A few dressed operators in place of all of T1 and T2: 8 electrons in 8 orbitals of cis-hex-3-ene-1,5-diyne with its C4–C5 bond stretched to 2.90 Å

cis-hex-3-ene-1,5-diyne (C₆H₄, SMILES C#C/C=C\C#C, with its heavy atoms numbered from the left), with its C4–C5 bond stretched from 1.41 to 2.90 Å. Bond lengths in Å: C3–C4 1.34; C5–C6 1.20. We keep 8 electrons in 8 atom-centred combinations of RHF/6-31G orbitals, and freeze the other 32. They are 1 = sp(C3→C4), 2 = sp(C4→C3), 3 = sp(C4→C5), 4 = sp(C5→C4), 5 = p(C3), 6 = p(C4), 7 = p(C5), 8 = p(C6).

H = Σ h_pq E_pq + ½ Σ (pq|rs)(E_pq E_rs − δ_qr E_ps), where E_pq = a_p†a_q + b_p†b_q, and a and b annihilate up and down electrons. Our bounds are for this finite model, defined by these rounded integrals, with h_pq = h_qp, (pq|rs) = (qp|rs) = (rs|pq) and all others zero. Repulsion integrals under 2 were replaced by their mean field. All energies are in millihartree.
h11 = −2723, h22 = −2957, h33 = −2720, h44 = −2390, h55 = −2338, h66 = −2631, h77 = −2096, h88 = −1596, h12 = −646, h13 = 58, h14 = 5, h23 = −88, h24 = 11, h34 = −3, h56 = −127, h57 = 3, h67 = −4, h68 = 3, h78 = −157
(11|11) = 843, (11|22) = 548, (11|33) = 387, (11|44) = 177, (11|55) = 626, (11|66) = 402, (11|77) = 147, (11|88) = 109, (22|22) = 840, (22|33) = 596, (22|44) = 215, (22|55) = 402, (22|66) = 617, (22|77) = 174, (22|88) = 123, (33|33) = 623, (33|44) = 264, (33|55) = 308, (33|66) = 536, (33|77) = 211, (33|88) = 142, (44|44) = 633, (44|55) = 159, (44|66) = 218, (44|77) = 547, (44|88) = 282, (55|55) = 616, (55|66) = 326, (55|77) = 136, (55|88) = 103, (66|66) = 601, (66|77) = 178, (66|88) = 125, (77|77) = 632, (77|88) = 348, (88|88) = 625
(12|12) = 15, (13|13) = 7, (15|15) = 74, (16|16) = 3, (23|23) = 66, (25|25) = 3, (26|26) = 80, (34|34) = 6, (35|35) = 2, (36|36) = 38, (47|47) = 74, (48|48) = 3, (56|56) = 5, (78|78) = 6
(11|12) = 17, (11|13) = −38, (11|14) = −8, (11|23) = −11, (11|34) = −16, (11|56) = −7, (11|67) = −2, (22|12) = 27, (22|13) = −6, (22|14) = −3, (22|23) = −6, (22|24) = −2, (22|34) = −30, (22|56) = −4, (22|67) = −3, (22|78) = −2, (33|13) = 17, (33|23) = 22, (33|24) = −4, (33|34) = −18, (33|56) = −11, (33|78) = −3, (44|13) = 8, (44|14) = 2, (44|23) = 12, (44|24) = −3, (44|34) = −6, (44|56) = −2, (44|78) = −17, (55|12) = −2, (55|13) = −25, (55|14) = −6, (55|23) = −3, (55|34) = −11, (55|56) = −12, (66|12) = 6, (66|13) = 8, (66|23) = −3, (66|34) = −19, (66|56) = −9, (66|67) = −3, (66|78) = −2, (77|13) = 6, (77|23) = 9, (77|24) = −2, (77|34) = −8, (77|67) = −2, (77|78) = −10, (88|13) = 3, (88|23) = 5, (88|34) = −5, (88|78) = −11
(12|13) = −3, (12|56) = 5, (14|23) = 2, (15|16) = 6, (15|25) = 3, (15|26) = 23, (15|35) = −2, (15|36) = 2, (15|45) = −2, (16|25) = 3, (16|26) = 6, (16|36) = 3, (23|24) = −8, (25|26) = 6, (26|35) = −3, (26|36) = 18, (26|47) = 2, (35|36) = −2, (36|47) = 4, (37|47) = 2, (47|48) = −9

Can we bound the energy E of the lowest singlet to within 2 with a few well-chosen sums of cubic operators? The variational 2-RDM (two-electron reduced density matrix) lower bound, or bootstrap, is a semidefinite program. Its unknowns are the one- and two-body moments (expectation values), and it minimizes ⟨H⟩ under conditions that the true state meets. The moments that it finds, the minimizer, need not be those of any state. They can be taken real, and averaged over spin rotations and the changes of orbitals' signs that leave H unchanged. We start with the sum rules ⟨N⟩ = 8, ⟨E_pq N⟩ = 8⟨E_pq⟩ and ⟨S²⟩ = 0, and with ⟨O†O⟩ ≥ 0 for every O that removes two electrons (the P condition), adds two (Q) or moves one (G). The three-index conditions T1 and T2 are large, so we impose them only on a few chosen operators, such as eigenvectors of their matrices at the current minimizer. Each can give a separate inequality, or a row of a small matrix, which covers their combinations too. At each step we try further conditions, shortlist them by their results, and from that list keep the cheapest that meets the target, or else the cheapest that gains at least three quarters as much as the best.

For orbital 1, say, α1 = a1†a1, β1 = b1†b1, α1′ = 1 − α1, n1 = E11, q1 = n1 − 1, S1 is its spin, and s1 projects on single occupation. A configuration lists the number of electrons in each orbital. The upper bound comes from a trial state, here the lowest singlet eigenvector, at −12927.74. Its main configurations, with their weights rounded down, are 11111111 18.5%, 20111111 7.3%, 02111111 7.1%, 11021111 5.7%, 11111120 4.6%, 11112011 4.4%. Numbers are computed in floating point unless they are called proved. Proved bounds are rounded outwards. Unproved energies and gains can be off by 1 in their last digit, as we round them so that they add up. Working uses the printed numbers, an expectation value given without working uses the unrounded moments, and a 0 may be a small number rounded.

Step 1. P, Q and G give −12942.92, which leaves a gap of 15.18. We show a few of the moments, rounded, in units of 10⁻³. We mostly pick ones that differ a lot from the trial state's, or that a test below depends on.
moment | meaning | trial state | minimizer
q4q7 | excess electrons in sp(C5→C4) times excess electrons in p(C5) | −31 | −56
S3·S5 | spin correlation of sp(C4→C5) and p(C3) | −41 | −74
S3·S6 | spin correlation of sp(C4→C5) and p(C4) | 37 | 67
S4·S6 | spin correlation of sp(C5→C4) and p(C4) | −40 | −71
S4·S7 | spin correlation of sp(C5→C4) and p(C5) | 55 | 68
E32² | a pair from sp(C4→C3) to sp(C4→C5) | −5 | −20
E74² | a pair from sp(C5→C4) to p(C5) | −10 | −33
Against the trial state, the minimizer changes the terms of H that move no electrons by −29.9. Among the others, it saves most on moving a pair from sp(C5→C4) to p(C5) (−1.7), then a pair from sp(C4→C3) to sp(C4→C5) (−1.0), then two electrons from sp(C5→C4) to p(C5) and p(C6) (−0.5).

Erdahl's T1 condition is ⟨O†O + OO†⟩ ≥ 0 for any sum O of products of three annihilators. The three-body terms cancel. T2 is like T1, but for products of a creator followed by two annihilators.
We count one eigenvector for each spin multiplet, and mark the quartets with a star. T1's lowest eigenvalues are −19, −13, −13*, −11, −11, −9.6, −9.1*, −9.1, −8.8, −7.4, −6.5, −6.3, −6.0, −5.1*. T2's lowest eigenvalues are −24, −22, −20, −19, −18, −18, −17*, −17, −16, −16, −15*, −14, −14, −14*. The lowest eigenvector of T2 begins 0.45 a4†b3a3 − 0.33 b3†b4b3 + 0.25 a6†a6b3 − 0.20 b7†b7b3 + 0.20 b6†b6b3. These terms carry 45% of its weight, and on their own give ⟨O†O + OO†⟩ = 79, so the small terms are what makes it negative.

To find the numbered tests, we scan thousands of simple three-index inequalities at the minimizer, and pick a few that it breaks, favouring short ones with a large estimated gain.

(1) This tests the amplitude for moving two electrons from sp(C4→C5) and p(C5) to sp(C5→C4) and p(C6) with the T1 operators u = b4a7a8, v = a4a7b8 and w = a3a7b7, writing (u,v) for ⟨u†v + vu†⟩.
(u,u) = ⟨β4α7α8 + β4′α7′α8′⟩ = ⟨1 − β4 − α7 − α8 + β4α7 + β4α8 + α7α8⟩ = 1000 − 617 − 489 − 506 + 266 + 345 + 2 = 1
(v,v) = ⟨α4α7β8 + α4′α7′β8′⟩ = ⟨1 − α4 − α7 − β8 + α4α7 + α4β8 + α7β8⟩ = 1000 − 617 − 489 − 506 + 312 + 345 + 338 = 383
(w,w) = ⟨α3α7β7 + α3′α7′β7′⟩ = ⟨1 − α3 − α7 − β7 + α3α7 + α3β7 + α7β7⟩ = 1000 − 389 − 489 − 489 + 178 + 225 + 150 = 186
(u,v) = ⟨−a4†b8†b4a8⟩ = −50
(u,w) = ⟨−a8†b4†b7a3⟩ = −21
(v,w) = ⟨a4†b8†b7a3⟩ = 212
For O = 11u + 2v − w, (O,O) = 121(1) + 4(383) + 186 + 44(−50) − 22(−21) − 4(212) = −747, which is impossible. The trial state gives 128. Mixing in 747/875 ≈ 85% of the trial state would repair it, so alone it can close at most that much of the gap.

T2′ extends T2 by letting each of its two squares add its own single annihilators, on any of the same orbitals, to O. Three sets in braces give the orbitals for each of O's three factors. Eigenvectors halfway to the trial state are taken at the mean of its moments and the minimizer's.
A condition's cost is its number of Lagrange multipliers: one for an equation or inequality, and r(r + 1)/2 for each spin block with r rows, which makes 6304 for P, Q and G. Its gain is the rise in the bound when we add it and solve again.
To search for good orbitals for a type of condition, we estimate the gains of many choices, solve with up to three of the most promising, and list the best. Other candidates may just take the orbitals of a numbered test. In all we solve with 12 conditions, and list 11.
condition | cost | gain
(1) alone | 1 | 1.52
12 lowest T1 eigenvectors as separate inequalities | 12 | 4.54
12 lowest T2 eigenvectors as separate inequalities | 12 | 3.99
24 lowest T2 eigenvectors as separate inequalities | 24 | 4.33
12 lowest T2 eigenvectors halfway to the trial state as one matrix | 51 | 6.02
12 lowest T1 eigenvectors as one matrix | 58 | 5.72
12 lowest T1 eigenvectors halfway to the trial state as one matrix | 58 | 6.64
12 lowest T2 eigenvectors as one matrix | 58 | 4.81
24 lowest T1 eigenvectors as one matrix | 205 | 6.14
T2 on {3,4,7,8}†{8}{4,7,8} | 246 | 3.20
T2′ on the commutators [H, a_p] | 300 | 0.00
We keep the 12 lowest T2 eigenvectors halfway to the trial state as one matrix, and the gap falls to 9.16.

Step 2. The unit is now 10⁻⁴.
moment | meaning | trial state | minimizer
S2·S3 | spin correlation of sp(C4→C3) and sp(C4→C5) | 121 | 213
S3·S5 | spin correlation of sp(C4→C5) and p(C3) | −408 | −690
S4·S6 | spin correlation of sp(C5→C4) and p(C4) | −402 | −645
E74² | a pair from sp(C5→C4) to p(C5) | −98 | −266
E43q2 | an electron from sp(C4→C5) to sp(C5→C4), times excess electrons in sp(C4→C3) | 117 | 207

T1's lowest eigenvalues are −137, −100, −95, −87, −79, −78, −67, −60, −53, −52, −47, −47, −46, −46*. T2's lowest eigenvalues are −173, −157, −151, −147, −138, −131, −129, −126, −124, −117, −116, −113, −107*, −105*. The lowest eigenvector of T2 begins 0.39 a4†b4a4 − 0.35 a5†b5a4 + 0.26 a5†b6a4 + 0.22 a5†a5b4 + 0.21 a6†b5a4. These terms carry 43% of its weight, and on their own give ⟨O†O + OO†⟩ = 789.

(2) This tests the amplitude for moving an electron from sp(C4→C5) to sp(C5→C4) with the T1 operators u = a1a2b3, v = a1a2b4 and w = a1b2a3.
(u,u) = ⟨α1α2β3 + α1′α2′β3′⟩ = ⟨1 − α1 − α2 − β3 + α1α2 + α1β3 + α2β3⟩ = −3, which is already impossible
(v,v) = ⟨α1α2β4 + α1′α2′β4′⟩ = ⟨1 − α1 − α2 − β4 + α1α2 + α1β4 + α2β4⟩ = 47
(w,w) = ⟨α1β2α3 + α1′β2′α3′⟩ = ⟨1 − α1 − β2 − α3 + α1β2 + α1α3 + β2α3⟩ = 2614
(u,v) = ⟨−b4†b3 + b4†b3α1 + b4†b3α2⟩ = 49
(u,w) = ⟨−a2†b3†b2a3⟩ = 142
(v,w) = ⟨−a2†b4†b2a3⟩ = 27
For O = 15u − 8v − w, (O,O) = 225(−3) + 64(47) + 2614 − 240(49) − 30(142) + 16(27) = −10641, which is impossible. The trial state gives 5273. So alone it can close at most 10641/15914 ≈ 67% of the gap.

We solve with 11 conditions, and list 10.
condition | cost | gain
lowest T1 eigenvector | 1 | 0.32
lowest T2 eigenvector | 1 | 0.34
(2) alone | 1 | 0.30
12 lowest T1 eigenvectors as separate inequalities | 12 | 0.88
12 lowest T2 eigenvectors as separate inequalities | 12 | 0.60
12 lowest T1 eigenvectors as one matrix | 78 | 1.19
12 lowest T2 eigenvectors as one matrix | 78 | 0.72
24 lowest T1 eigenvectors as one matrix | 220 | 1.50
12 lowest T2 eigenvectors in one matrix with those kept | 237 | 0.98
T1 on {2,3}{1,2,3}{1,4,5} | 281 | 1.06
We keep the 12 lowest T1 eigenvectors as one matrix, and the gap falls to 7.97.

Step 3.
moment | meaning | trial state | minimizer
s8 | p(C6) singly occupied | 6738 | 6771
S3·S5 | spin correlation of sp(C4→C5) and p(C3) | −408 | −630
S3·S6 | spin correlation of sp(C4→C5) and p(C4) | 367 | 545
E32² | a pair from sp(C4→C3) to sp(C4→C5) | −55 | −204
E74E84 | electrons from sp(C5→C4) to p(C5) and from sp(C5→C4) to p(C6) | 98 | 174

T1's lowest eigenvalues are −59, −55, −54, −48, −45, −43, −37, −37, −35, −34, −31*, −31, −30, −29. T2's lowest eigenvalues are −109, −103, −96, −91, −91, −90, −81, −80, −79, −72, −69, −68, −67, −64. The lowest eigenvector of T2 begins 0.35 a5†b6a6 − 0.35 b5†b6b5 + 0.33 b6†b6b5 − 0.22 a5†b6a5 + 0.22 b4†b5b4. These terms carry 45% of its weight, and on their own give ⟨O†O + OO†⟩ = 378.

(3) This tests the amplitude for moving two electrons from sp(C4→C5) and p(C5) to sp(C5→C4) and p(C6) with the T1 operators u = a7a8b8, v = a4b4a8 and w = a3b4a7.
(u,u) = ⟨α7α8β8 + α7′α8′β8′⟩ = ⟨1 − α7 − α8 − β8 + α7α8 + α7β8 + α8β8⟩ = 1
(v,v) = ⟨α4β4α8 + α4′β4′α8′⟩ = ⟨1 − α4 − β4 − α8 + α4β4 + α4α8 + β4α8⟩ = 1554
(w,w) = ⟨α3β4α7 + α3′β4′α7′⟩ = ⟨1 − α3 − β4 − α7 + α3β4 + α3α7 + β4α7⟩ = 3139
(u,v) = ⟨−a7†b8†b4a4⟩ = −87
(u,w) = ⟨a8†b8†b4a3⟩ = −37
(v,w) = ⟨a4†a8†a7a3⟩ = 1970
For O = 13u + 2v − w, (O,O) = 169(1) + 4(1554) + 3139 + 52(−87) − 26(−37) − 4(1970) = −1918, which is impossible. The trial state gives 726. So alone it can close at most 1918/2644 ≈ 73% of the gap.

We solve with 11 conditions, and list 10.
condition | cost | gain
(3) alone | 1 | 0.11
12 lowest T1 eigenvectors as separate inequalities | 12 | 0.34
12 lowest T2 eigenvectors as separate inequalities | 12 | 0.27
12 lowest T1 eigenvectors as one matrix | 67 | 0.40
12 lowest T1 eigenvectors halfway to the trial state as one matrix | 67 | 0.72
12 lowest T2 eigenvectors as one matrix | 78 | 0.34
12 lowest T2 eigenvectors in one matrix with those kept | 237 | 0.53
24 lowest T2 eigenvectors as one matrix | 256 | 0.71
12 lowest T1 eigenvectors in one matrix with those kept | 277 | 0.61
T1 on {1,5}{1,2,3}{1,2,3,6} | 396 | 0.94
We keep the 12 lowest T1 eigenvectors halfway to the trial state as one matrix, and the gap falls to 7.25.

Step 4.
moment | meaning | trial state | minimizer
q4q7 | excess electrons in sp(C5→C4) times excess electrons in p(C5) | −314 | −445
S3·S5 | spin correlation of sp(C4→C5) and p(C3) | −408 | −608
S4·S5 | spin correlation of sp(C5→C4) and p(C3) | 361 | 511
S4·S8 | spin correlation of sp(C5→C4) and p(C6) | −651 | −733
E32² | a pair from sp(C4→C3) to sp(C4→C5) | −55 | −182
Against the trial state, the minimizer changes the terms of H that move no electrons by −14.5. Among the others, it saves most on moving a pair from sp(C4→C3) to sp(C4→C5) (−0.8), then a pair from sp(C5→C4) to p(C5) (−0.7), then an electron from sp(C4→C3) to sp(C4→C5) (−0.4).

T1's lowest eigenvalues are −49, −43, −37, −36, −35, −34, −33, −32, −32*, −32, −27, −27, −25*, −24. T2's lowest eigenvalues are −114, −110, −104, −85, −83, −78, −73, −70, −67, −66, −63, −61, −59, −59. The lowest eigenvector of T2 begins 0.33 a7†b8a8 + 0.31 b8†b8b7 + 0.30 a8†b7a7 − 0.26 b7†b8b7 + 0.21 a5†b6a6. These terms carry 41% of its weight, and on their own give ⟨O†O + OO†⟩ = 610.

(4) This tests a diagonal element of T1 on sp(C5→C4), p(C5) and p(C6), with u = a4a7a8.
(u,u) = ⟨α4α7α8 + α4′α7′α8′⟩ = ⟨1 − α4 − α7 − α8 + α4α7 + α4α8 + α7α8⟩ = 10000 − 6023 − 4969 − 5038 + 3087 + 2881 + 44 = −18, which is impossible. The trial state gives 0.9.

We solve with 11 conditions, and list 10.
condition | cost | gain
lowest T2 eigenvector | 1 | 0.01
(4) alone | 1 | 0.13
12 lowest T1 eigenvectors as separate inequalities | 12 | 0.28
12 lowest T2 eigenvectors as separate inequalities | 12 | 0.17
12 lowest T1 eigenvectors halfway to the trial state as one matrix | 58 | 0.61
12 lowest T1 eigenvectors as one matrix | 67 | 0.34
12 lowest T2 eigenvectors as one matrix | 78 | 0.28
12 lowest T2 eigenvectors in one matrix with those kept | 237 | 0.39
T2 on {7,8}†{7,8}{1,3,4} | 378 | 0.08
12 lowest T1 eigenvectors in one matrix with those kept | 598 | 0.76
We keep the 12 lowest T1 eigenvectors halfway to the trial state as one matrix, and the gap falls to 6.64.

Step 5.
moment | meaning | trial state | minimizer
q4q7 | excess electrons in sp(C5→C4) times excess electrons in p(C5) | −314 | −434
S3·S5 | spin correlation of sp(C4→C5) and p(C3) | −408 | −528
S3·S6 | spin correlation of sp(C4→C5) and p(C4) | 367 | 481
S4·S8 | spin correlation of sp(C5→C4) and p(C6) | −651 | −715
E32² | a pair from sp(C4→C3) to sp(C4→C5) | −55 | −174

T1's lowest eigenvalues are −45, −42, −39, −35, −31, −30, −26, −26*, −25, −25, −23, −22, −21, −20*. T2's lowest eigenvalues are −164, −145, −140, −110, −68, −68, −65, −63, −63, −62, −60, −59, −59, −57. The lowest eigenvector of T2 begins 0.42 a7†b8a8 + 0.37 b8†b8b7 + 0.32 a8†b7a7 − 0.30 b7†b8b7 + 0.24 a8†b8a7. These terms carry 56% of its weight, and on their own give ⟨O†O + OO†⟩ = 1323.

(5) This tests the amplitude for moving two electrons from sp(C4→C3) and sp(C4→C5) to p(C5) and p(C6) with the T1 operators u = a4a7a8 and v = a2a3a4.
(u,u) = ⟨α4α7α8 + α4′α7′α8′⟩ = ⟨1 − α4 − α7 − α8 + α4α7 + α4α8 + α7α8⟩ = 10000 − 6027 − 4965 − 5028 + 3087 + 2884 + 39 = −10, which is already impossible
(v,v) = ⟨α2α3α4 + α2′α3′α4′⟩ = ⟨1 − α2 − α3 − α4 + α2α3 + α2α4 + α3α4⟩ = 10000 − 5056 − 3986 − 6027 + 2040 + 3007 + 89 = 67
(u,v) = ⟨a7†a8†a3a2⟩ = −10
For O = 9u + v, (O,O) = 81(−10) + 67 + 18(−10) = −923, which is impossible. The trial state gives 123.

We solve with 11 conditions, and list 10.
condition | cost | gain
lowest T1 eigenvector | 1 | 0.07
(5) with any coefficients | 3 | 0.09
12 lowest T1 eigenvectors as separate inequalities | 12 | 0.15
12 lowest T2 eigenvectors as separate inequalities | 12 | 0.19
12 lowest T1 eigenvectors as one matrix | 67 | 0.22
12 lowest T2 eigenvectors as one matrix | 78 | 0.29
12 lowest T2 eigenvectors halfway to the trial state as one matrix | 78 | 0.57
T2 on {7,8}†{1,2}{1,4} | 126 | 0.03
12 lowest T2 eigenvectors in one matrix with those kept | 237 | 0.38
12 lowest T1 eigenvectors in one matrix with those kept | 1000 | 0.85
We keep the 12 lowest T1 eigenvectors in one matrix with those kept, and the gap falls to 5.79.

Step 6.
moment | meaning | trial state | minimizer
q4q7 | excess electrons in sp(C5→C4) times excess electrons in p(C5) | −314 | −409
S2·S5 | spin correlation of sp(C4→C3) and p(C3) | −241 | −314
S4·S8 | spin correlation of sp(C5→C4) and p(C6) | −651 | −707
S6·S8 | spin correlation of p(C4) and p(C6) | 52 | −6
E32² | a pair from sp(C4→C3) to sp(C4→C5) | −55 | −149

T1's lowest eigenvalues are −29, −28, −22, −18, −17, −16, −16, −15*, −13*, −13, −11, −11, −10, −10. T2's lowest eigenvalues are −83, −70, −69, −61, −59, −57, −54, −43, −42, −40, −40, −40, −38, −36. The lowest eigenvector of T2 begins 0.32 a7†b8a8 + 0.32 b8†b8b7 + 0.28 a5†b6a6 − 0.25 b5†b6b5 + 0.25 a8†b7a7. These terms carry 41% of its weight, and on their own give ⟨O†O + OO†⟩ = 1250.

(6) This tests the amplitude for moving an electron from sp(C4→C5) to sp(C5→C4) with the T1 operators u = a4a7a8 and v = a3a7a8.
(u,u) = ⟨α4α7α8 + α4′α7′α8′⟩ = ⟨1 − α4 − α7 − α8 + α4α7 + α4α8 + α7α8⟩ = 10000 − 6014 − 4978 − 5021 + 3091 + 2876 + 40 = −6, which is already impossible
(v,v) = ⟨α3α7α8 + α3′α7′α8′⟩ = ⟨1 − α3 − α7 − α8 + α3α7 + α3α8 + α7α8⟩ = 10000 − 3986 − 4978 − 5021 + 1845 + 2104 + 40 = 4
(u,v) = ⟨−a4†a3 + a4†a3α7 + a4†a3α8⟩ = −3933 + 1902 + 2026 = −5
For O = 3u + v, (O,O) = 9(−6) + 4 + 6(−5) = −80, which is impossible. The trial state gives 9.7.

We solve with 11 conditions, and list 10.
condition | cost | gain
(6) alone | 1 | 0.07
12 lowest T1 eigenvectors as separate inequalities | 12 | 0.38
12 lowest T2 eigenvectors as separate inequalities | 12 | 0.36
12 lowest T1 eigenvectors halfway to the trial state as one matrix | 51 | 0.92
12 lowest T1 eigenvectors as one matrix | 58 | 0.48
12 lowest T2 eigenvectors as one matrix | 78 | 0.46
T2 on {1,2}†{1,2}{5,6} | 172 | 0.14
24 lowest T2 eigenvectors as one matrix | 237 | 0.70
12 lowest T2 eigenvectors in one matrix with those kept | 237 | 0.56
12 lowest T1 eigenvectors in one matrix with those kept | 1506 | 0.92
We keep the 12 lowest T1 eigenvectors halfway to the trial state as one matrix, and the gap falls to 4.87.

We stop here, at our limit of six steps.

These six additions cost 1305, and fall short of the target. Leaving out each addition in turn would lose 0.59, 0.00, 0.00, 0.00, 1.39 and 0.92. For comparison, P, Q and G would leave 3.58 with all of T1 at a cost of 15792, or 0.56 with all of T2′ at a cost of 164856.

For the conditions that we kept, the Lagrange multipliers write H as a constant plus terms with nonnegative expectation values (a sum-of-squares certificate, too long to print). Rounding them and the trial state, checking in exact arithmetic and rounding the result outwards proves −12932.62 ≤ E ≤ −12927.74.
Evaluating the certificate in the trial state shows where the remaining gap is, rounded so as to add up: 0.18 in P, 0.25 in Q, 2.34 in G, 0.30 in step 1's addition, 0.02 in step 4's addition, 1.34 in step 5's addition and 0.44 in step 6's addition. The other conditions have under 0.01 each.